Anticommuting sets for eleven Pauli strings on four qubits

Each site has a spin ½ with Pauli matrices X, Y, Z, and a string is a product of these. Enclose the lowest eigenvalue E₀ of
  (a) H = 4Z₂ − 4Z₄ − 2X₁X₃ − 3Z₁Z₃ − 4Y₁Z₄ − 4Y₃X₄ − 2X₃Z₄ + 3Z₃Z₄ + Y₃Z₄ + 2Z₁X₂X₄ + 3Y₁Z₂Y₄
  (b) H = −Z₂ − Z₄ − X₁X₃ + Z₁Z₃ + Y₁Z₄ + Y₃X₄ + X₃Z₄ − Z₃Z₄ + Y₃Z₄ − Z₁X₂X₄ − Y₁Z₂Y₄

Bounds are rounded outwards (lower ones down, upper ones up). Percentages come from the rounded numbers as printed.

(a) Giving each term its own lowest eigenvalue, E₀ ≥ −32. These terms anticommute:
  Z₂ with Z₁X₂X₄
  Z₄ with Y₃X₄, Z₁X₂X₄, Y₁Z₂Y₄
  X₁X₃ with Y₁Z₄, Y₃X₄, Z₃Z₄, Y₃Z₄, Z₁X₂X₄, Y₁Z₂Y₄
  Z₁Z₃ with Y₁Z₄, Y₃X₄, X₃Z₄, Y₃Z₄, Y₁Z₂Y₄
  Y₁Z₄ with Y₃X₄, Y₁Z₂Y₄
  Y₃X₄ with Y₃Z₄, Y₁Z₂Y₄
  X₃Z₄ with Z₃Z₄, Y₃Z₄, Z₁X₂X₄, Y₁Z₂Y₄
  Z₃Z₄ with Y₃Z₄, Z₁X₂X₄, Y₁Z₂Y₄
  Y₃Z₄ with Z₁X₂X₄, Y₁Z₂Y₄
  Z₁X₂X₄ with Y₁Z₂Y₄
A sum Σ aP of mutually anticommuting strings squares to Σ a², so it is at least −√(Σ a²). Splitting the terms into such groups,
  −3Z₁Z₃ − 4Y₃X₄ − 4Y₁Z₄ + 3Y₁Z₂Y₄ ≥ −√(9 + 16 + 16 + 9) = −5√2
  2Z₁X₂X₄ − 4Z₄ ≥ −√(4 + 16) = −2√5
  −2X₃Z₄ + 3Z₃Z₄ + Y₃Z₄ ≥ −√(4 + 9 + 1) = −√14
  4Z₂ − 2X₁X₃ ≥ −6 (term by term)
and E₀ ≥ −6 − 5√2 − 2√5 − √14 ≥ −21.2849.

Putting a = ⟨P⟩ gives Σ⟨P⟩² ≤ 1 on any such set. These inequalities can be added with weights, even where the sets overlap. The weighted sets
  3 × {Z₂, Z₁X₂X₄}
  1 × {X₁X₃, Y₁Z₄, Y₃X₄, Y₁Z₂Y₄}
  1 × {X₁X₃, Z₃Z₄, Y₃Z₄, Z₁X₂X₄, Y₁Z₂Y₄}
  3 × {Z₁Z₃, Y₁Z₄, Y₃X₄, Y₁Z₂Y₄}
  3 × {Z₄, Y₃X₄, Y₁Z₂Y₄}
  2 × {X₃Z₄, Z₃Z₄, Y₃Z₄, Z₁X₂X₄, Y₁Z₂Y₄}
add up to 3⟨Z₂⟩² + 3⟨Z₄⟩² + 2⟨X₁X₃⟩² + 3⟨Z₁Z₃⟩² + 4⟨Y₁Z₄⟩² + 7⟨Y₃X₄⟩² + 2⟨X₃Z₄⟩² + 3⟨Z₃Z₄⟩² + 3⟨Y₃Z₄⟩² + 6⟨Z₁X₂X₄⟩² + 10⟨Y₁Z₂Y₄⟩² ≤ 13. By Cauchy–Schwarz, with each squared coupling divided by its coefficient in that sum,
  ⟨H⟩² ≤ 13·(16/3 + 16/3 + 4/2 + 9/3 + 16/4 + 16/7 + 4/2 + 9/3 + 1/3 + 4/6 + 9/10) = 78767/210,
so E₀ ≥ −19.3671.

For an upper bound, take these blocks side by side (unnormalized, with Z = 1 on ↑):
  (2 − i)|↑↑↑⟩ − |↑↑↓⟩ + (1 − 4i)|↑↓↑⟩ + |↑↓↓⟩ + (1 + i)|↓↑↑⟩ − i|↓↑↓⟩ + 7|↓↓↑⟩ + i|↓↓↓⟩ on sites 1, 3 and 4, with ⟨Z₄⟩ = 69/77, ⟨X₁X₃⟩ = 2/7, ⟨Y₁Y₄⟩ = 18/77, ⟨Y₁Z₄⟩ = 58/77, ⟨Z₁Z₃⟩ = 5/11, ⟨Z₁X₄⟩ = 0, ⟨X₃Z₄⟩ = 30/77, ⟨Y₃X₄⟩ = 26/77, ⟨Y₃Z₄⟩ = −4/11, ⟨Z₃Z₄⟩ = −59/77
  |↓⟩ on site 2, with ⟨X₂⟩ = 0, ⟨Z₂⟩ = −1
A term's mean is the product of its parts' means in the blocks. This gives ⟨H⟩ = 4·(−1) − 4·(69/77) − 2·(2/7) − 3·(5/11) − 4·(58/77) − 4·(26/77) − 2·(30/77) + 3·(−59/77) − 4/11 + 3·(18/77)·(−1) = −1388/77 ≤ −18.0259.

Hence −19.3671 ≤ E₀ ≤ −18.0259, a gap of 7.4% of the trial energy's depth below the spectrum's mean (at 0). Numerically (uncertified) E₀ ≈ −18.4028, so the lower bound has 72% of the slack. In the numerical ground state the sets have Σ⟨P⟩² ≈ 1.00, 0.82, 0.81, 0.95, 0.98, 0.86. Equality in the bound would need, among other things, ⟨X₁X₃⟩ ≈ 0.67, ⟨X₃Z₄⟩ ≈ 0.67 and ⟨Z₁Z₃⟩ ≈ 0.67, where that state has 0.37, 0.43 and 0.52.

(b) Term by term, E₀ ≥ −11. Grouping the terms,
  Z₁Z₃ + Y₃X₄ + Y₁Z₄ ≥ −√(1 + 1 + 1) = −√3
  −Z₁X₂X₄ + X₃Z₄ − Z₃Z₄ + Y₃Z₄ − Y₁Z₂Y₄ ≥ −√(1 + 1 + 1 + 1 + 1) = −√5
  −Z₂ − X₁X₃ − Z₄ ≥ −3 (term by term)
and E₀ ≥ −3 − √3 − √5 ≥ −6.9682.

The weighted sets
  2 × {Z₂, Z₁X₂X₄}
  1 × {X₁X₃, Y₁Z₄, Y₃X₄, Y₁Z₂Y₄}
  2 × {X₁X₃, Z₃Z₄, Y₃Z₄, Z₁X₂X₄, Y₁Z₂Y₄}
  2 × {Z₁Z₃, Y₁Z₄, Y₃X₄, Y₁Z₂Y₄}
  1 × {Z₁Z₃, X₃Z₄, Y₃Z₄, Y₁Z₂Y₄}
  2 × {Z₄, Y₃X₄, Y₁Z₂Y₄}
  2 × {X₃Z₄, Z₃Z₄, Y₃Z₄, Z₁X₂X₄, Y₁Z₂Y₄}
add up to 2⟨Z₂⟩² + 2⟨Z₄⟩² + 3⟨X₁X₃⟩² + 3⟨Z₁Z₃⟩² + 3⟨Y₁Z₄⟩² + 5⟨Y₃X₄⟩² + 3⟨X₃Z₄⟩² + 4⟨Z₃Z₄⟩² + 5⟨Y₃Z₄⟩² + 6⟨Z₁X₂X₄⟩² + 10⟨Y₁Z₂Y₄⟩² ≤ 12. By Cauchy–Schwarz,
  ⟨H⟩² ≤ 12·(1/2 + 1/2 + 1/3 + 1/3 + 1/3 + 1/5 + 1/3 + 1/4 + 1/5 + 1/6 + 1/10) = 39,
so E₀ ≥ −√39 ≥ −6.2450.

For an upper bound, take these blocks side by side:
  (1 − 3i)|↑↑↑⟩ − |↑↑↓⟩ + (−4 + i)|↑↓↑⟩ − 7|↓↑↑⟩ + i|↓↑↓⟩ + (2 + i)|↓↓↑⟩ + i|↓↓↓⟩ on sites 1, 3 and 4, with ⟨Z₄⟩ = 13/14, ⟨X₁X₃⟩ = 9/14, ⟨Y₁Y₄⟩ = 3/14, ⟨Y₁Z₄⟩ = −13/21, ⟨Z₁Z₃⟩ = −25/42, ⟨Z₁X₄⟩ = −1/21, ⟨X₃Z₄⟩ = −11/21, ⟨Y₃X₄⟩ = −5/21, ⟨Y₃Z₄⟩ = −3/7, ⟨Z₃Z₄⟩ = 3/7
  |↑⟩ on site 2, with ⟨X₂⟩ = 0, ⟨Z₂⟩ = 1
This gives ⟨H⟩ = −1 − 13/14 − 9/14 − 25/42 − 13/21 − 5/21 − 11/21 − 3/7 − 3/7 − 3/14 = −118/21 ≤ −5.6190.

Hence −6.2450 ≤ E₀ ≤ −5.6190, a gap of 11% of the trial energy's depth below the spectrum's mean (at 0). Numerically E₀ ≈ −5.8031, so the lower bound has 71% of the slack. In the ground state the sets have Σ⟨P⟩² ≈ 1.00, 0.86, 0.83, 0.88, 0.79, 0.94, 0.78. Equality in the bound would need, among other things, ⟨X₃Z₄⟩ ≈ −0.64, ⟨X₁X₃⟩ ≈ 0.64 and ⟨Z₁Z₃⟩ ≈ −0.64, where that state has −0.49, 0.54 and −0.56.